Bosons with three-body repulsion on the two-sublattice square lattice at filling 1

Each site of the infinite two-sublattice square lattice (A and B sites alternate as on a chessboard) holds any number of bosons, n = b†b. An A site (1/2 of all) has 4 neighbours, and a B site has 4 neighbours.
H = −Σ_⟨ij⟩ K_ij + Σ u_i, with K_ij = b_i†b_j + h.c. and u = 6n(n − 1) + 10n(n − 1)(n − 2), to which B sites add 10n.
Bound e, the lowest energy per site at mean density ⟨n⟩ = 1.

Bounds and percentage ranges are rounded outwards (lower ends down, upper ends up). Gaps and other percentages come from the printed numbers.

Anderson's bound writes H as a sum of overlapping cluster Hamiltonians h, each at least its lowest level. A chemical potential handles the density: replacing u by v = u − 6n shifts e by −6. Each h conserves N = Σ n, so small N can be diagonalized (levels at or near the minimum are rounded down, to certified floors). For the tail of large N, h is bounded by a sum of one-site floors, since ±K_ij ≤ n_i + n_j.
A bond, from A to B, has h = −K₁₂ + ¼v₁ + ¼v₂. On |0, 2⟩, |1, 1⟩, |2, 0⟩ it is [5, −√2, 0; −√2, −1/2, −√2; 0, −√2, 0]. For N = 0…3 the lowest levels are 0, −1.851, −1.8643, −0.251. For whole n the floor is 2.5n³ − 6n² + n ≥ 3n − 8 on A and 2.5n³ − 6n² + 3.5n ≥ 3n − 3 on B, so h ≥ 3N − 11, which is at least 1 from N = 4 on. So e ≥ 6 + 2 × (−1.8643) ≥ 2.271.

For the star of bonds around an A site, let h be u − 9.75n at the centre, plus the mean of u − 9.75n − 4K over its 4 neighbours. For N = 0…8 the lowest levels are 0, −10.142, −12.064, −12.976, −13.3224, −13.12, −12.085, −9.829, −6.705. For whole n the floor is 10n³ − 24n² + 0.25n ≥ 2n − 19.5 on the centre and 2.5n³ − 6n² + 2.5625n ≥ 2n − 2.9375 on each of 4 tips, so h ≥ 2N − 31.25, which is at least −13.25 from N = 9 on. The stars add up to H with u replaced by u − 9.75n, so e ≥ 9.75 + 1/2 × (−13.3224) ≥ 3.088.

Trial states bound e from above. The best Gutzwiller product of one-site states that was found has probabilities P(0), P(1), … ≈ 0.027, 0.620, 0.352, 0.001, <0.001, … with |⟨b⟩| = 0.83 on A, and 0.378, 0.571, 0.051, <0.001, … with |⟨b⟩| = 0.71 on B. From its unrounded amplitudes, on-site energy 5.848 and hopping −2.34899 give e ≤ 3.500. Products of clusters of 2 sites, holding 1/4 of the bonds, give 3.466. Those of 4 sites, holding 1/2 of the bonds, give 3.429.

In the table, a cluster's bonds first have equal weights within a class, each with its share of its ends. Then each u, n and bond gets its own weight. The chemical potential is optimized for every entry. Sectors up to the listed N are certified one by one, on symmetric states, which hold the lowest level by Perron–Frobenius. A double star is a bond and every bond that touches it. 'With all neighbours' adds every adjacent site, and all bonds among them. Reweighting the bonds with all neighbours stalled, so that entry repeats the equal weights' bound. Gaps from the reweighted bounds to 3.429 are relative to T = 2.41, the size of the hopping energy in the cluster product.
clusters | sites | N ≤ | states in the largest sector | e ≥ (equal) | e ≥ (reweighted) | gap | seconds
bonds | 2 | 24 | 25 | 2.271 | 2.271 | 48% | 0.1
4-rings | 4 | 8 | 55 | 2.912 | 2.912 | 21% | 0.07
stars | 5, 5 | 10 | 94 | 3.068 | 3.088 | 14% | 0.4
two 4-rings on one bond | 6 | 12 | 3164 | 3.066 | 3.099 | 14% | 1
double stars | 8 | 15 | 12298 | 3.148 | 3.185 | 10% | 8
bonds with all neighbours | 8 | 15 | 87780 | 3.150 | 3.150 | 12% | 380

Once averaged over the lattice's symmetries, a state has the same ⟨n⟩, ⟨u⟩ and ⟨K⟩ throughout each class, and reweighting exploits that. The optimum of the equally weighted double stars has these uncertified averages:
part | averages | its best share of the class's u or K
α: 1 B site of degree 4 | ⟨n⟩ = 0.67, ⟨u⟩ = 7.34 | 0.65
β: 1 A site of degree 4 | ⟨n⟩ = 1.33, ⟨u⟩ = 4.38 | 0.75
γ: 3 B sites of degree 1 | ⟨n⟩ = 0.69, ⟨u⟩ = 7.37 | 0.35
δ: 3 A sites of degree 1 | ⟨n⟩ = 1.31, ⟨u⟩ = 4.10 | 0.25
1 bond α–β | ⟨K⟩ = 1.15 | 0.28
3 bonds β–γ | ⟨K⟩ = 1.36 | 0.41
3 bonds α–δ | ⟨K⟩ = 1.36 | 0.31
After reweighting, ⟨u⟩ = 7.33 on B sites, ⟨u⟩ = 4.29 on A sites and ⟨K⟩ = 1.31 on bonds. Leaving the weights of n, of u or of the bonds unoptimized gives 3.174, 3.169 or 3.153. With all weights free, also making equivalent sites agree on every P(n) up to n = 4 adds nothing visible. At the reweighted optimum (3.185) the 8-site cluster has N = 8. Thus 3.185 ≤ e ≤ 3.429, and the Gutzwiller bound is too high by 2.9% to 14% of T.

With the hopping scaled by s, using reweighted two 4-rings on one bond:
s | e ≥ | Gutzwiller e ≤ | its largest |⟨b⟩|
1/4 | 4.812 | 4.942 | 0.58
1/2 | 4.341 | 4.558 | 0.74
3/4 | 3.751 | 4.061 | 0.79
5/4 | 2.404 | 2.890 | 0.86
3/2 | 1.677 | 2.242 | 0.88
2 | 0.148 | 0.854 | 0.91
As e is concave in s, the true hopping energy at s = 1 is at least (0.148 − 3.429)/1 = −3.281 and at most (3.429 − 4.812)/0.75 = −1.844.